A donor in a flat parabolic wire and a perpendicular magnetic field

The confinement has ω_x = 1, and B = 2 lies along z. In effective atomic units and without spin, H = ½(p + A)² + ½x² − 1/r, with A = (0, 2x). Enclose E, the lowest level with odd parity under (x, y) → (−x, −y), in the 2D continuum.

Bounds, including intermediate ones, are rounded outwards (lower ones down, upper ones up). Gaps and percentages come from the printed numbers.

Expanded, H = H₀ − 1/r with H₀ = ½p² + 2.5x² + 2x p_y. Its normal modes have Ω⁴ − 5Ω² = 0, or Ω = 0 and 2.236. So its spectrum in the sector starts at E₀ ≈ 1.118.

By the diamagnetic inequality, 0.49(p + A)² − 1/r ≥ −2/0.98. The rest of H is at least 0.0734, so E ≥ −1.9675. Giving 0.095p² to the attraction puts its level n = 3/2 at −(2/9)/0.19. Then H₀ − 0.095p² has Ω⁴ − 4.05Ω² = 0, or Ω = 0 and 2.0125, so it's at least 1.0062. Together, E ≥ −0.1634. From above, the trial function r e^(−λr) with n, m = 3/2, −1 has ⟨H⟩ = 0.5λ² − (2/3)λ − 1 + 6.25/λ², and λ = 2.1 gives E ≤ 1.2223.

To prove E ≥ ε, show that H − ε has no negative eigenvalue. For a share t of the kinetic energy, write H − ε = [t(p² + λ²)/2 − 1/r] + W. The bracket is diagonal in the Sturmians, which are Coulomb functions with the common exponent λ and ⟨1/r⟩ = 1. Its entries are tλn − 1, with n = radial nodes + |m| + ½, so only the first few are negative. If W ≥ 0, then W ≥ WP(PWP)⁻¹PW for any projector P (Aronszajn), and with P on a few Sturmians that leaves a finite matrix.

Now P takes all Sturmians with n ≤ N. The upper bound is Rayleigh–Ritz's in the same shells, with its own λ, and both are checked in interval arithmetic.
N | functions | λ | t | lower | upper | gap/binding | seconds, given λ
3/2 | 2 | 2.8 | 0.192 | 0.242 | 0.95 | 0.89 | 0.04
5/2 | 4 | 2.7 | 0.198 | 0.279 | 0.70 | 0.53 | 0.04
7/2 | 8 | 2.7 | 0.1923 | 0.302 | 0.49 | 0.24 | 0.05
11/2 | 18 | 2.7 | 0.19 | 0.3136 | 0.359 | 0.057 | 0.05
15/2 | 32 | 2.7 | 0.1892 | 0.3166 | 0.3299 | 0.017 | 0.05
21/2 | 60 | 2.7 | 0.1888 | 0.3187 | 0.3224 | 0.0046 | 0.09
29/2 | 112 | 2.7 | 0.1884 | 0.32022 | 0.321066 | 0.0011 | 0.2
41/2 | 220 | 5 | 0.06 | 0.320957 | 0.3209824 | 3.2e-5 | 0.2
57/2 | 420 | 5 | 0.06 | 0.32098091 | 0.32098103 | 1.5e-7 | 0.5
With E₀ ≈ 1.118033989, the binding energy obeys 0.79705295 ≤ E₀ − E ≤ 0.79705308, and relative gaps use its lower end. The earlier lower bounds fall short of the best upper one by 287% (diamagnetic inequality) and 61% (shared kinetic energy).

Keeping only the lowest angular momenta, at N = 41/2 and the same λ, with t searched afresh:
max abs(m) | its weight in ψ at N = 57/2 (uncertified) | lower | upper
1 | 0.93967 | 0.17 | 0.55
3 | 0.05056 | 0.253 | 0.375
5 | 0.00788 | 0.291 | 0.337
7 | 0.00150 | 0.307 | 0.3251
9 | 3.1e-4 | 0.3152 | 0.3221

The best Ritz function's moments (uncertified), with the first trial's in brackets, are ⟨1/r⟩ ≈ 1.06 (1.40), ⟨x²⟩ ≈ 0.439 (0.567), ⟨y²⟩ ≈ 1.15 (0.567) and ⟨L_z⟩ ≈ −0.466 (−1.00).

Other levels, bounded the same way:
sector | level | lower | upper | level − E ≥ | ≤
even m | 1 | −1.76661 | −1.76660 | −2.08760 | −2.08758

Varying a factor on the confining frequencies:
factor | E₀ | binding at least | at most
0.3 | 1.011 | 0.93801 | 0.93802
0.7 | 1.059 | 0.86267 | 0.86268
1 | 1.118 | 0.79705 | 0.79706
1.4 | 1.221 | 0.71694 | 0.71695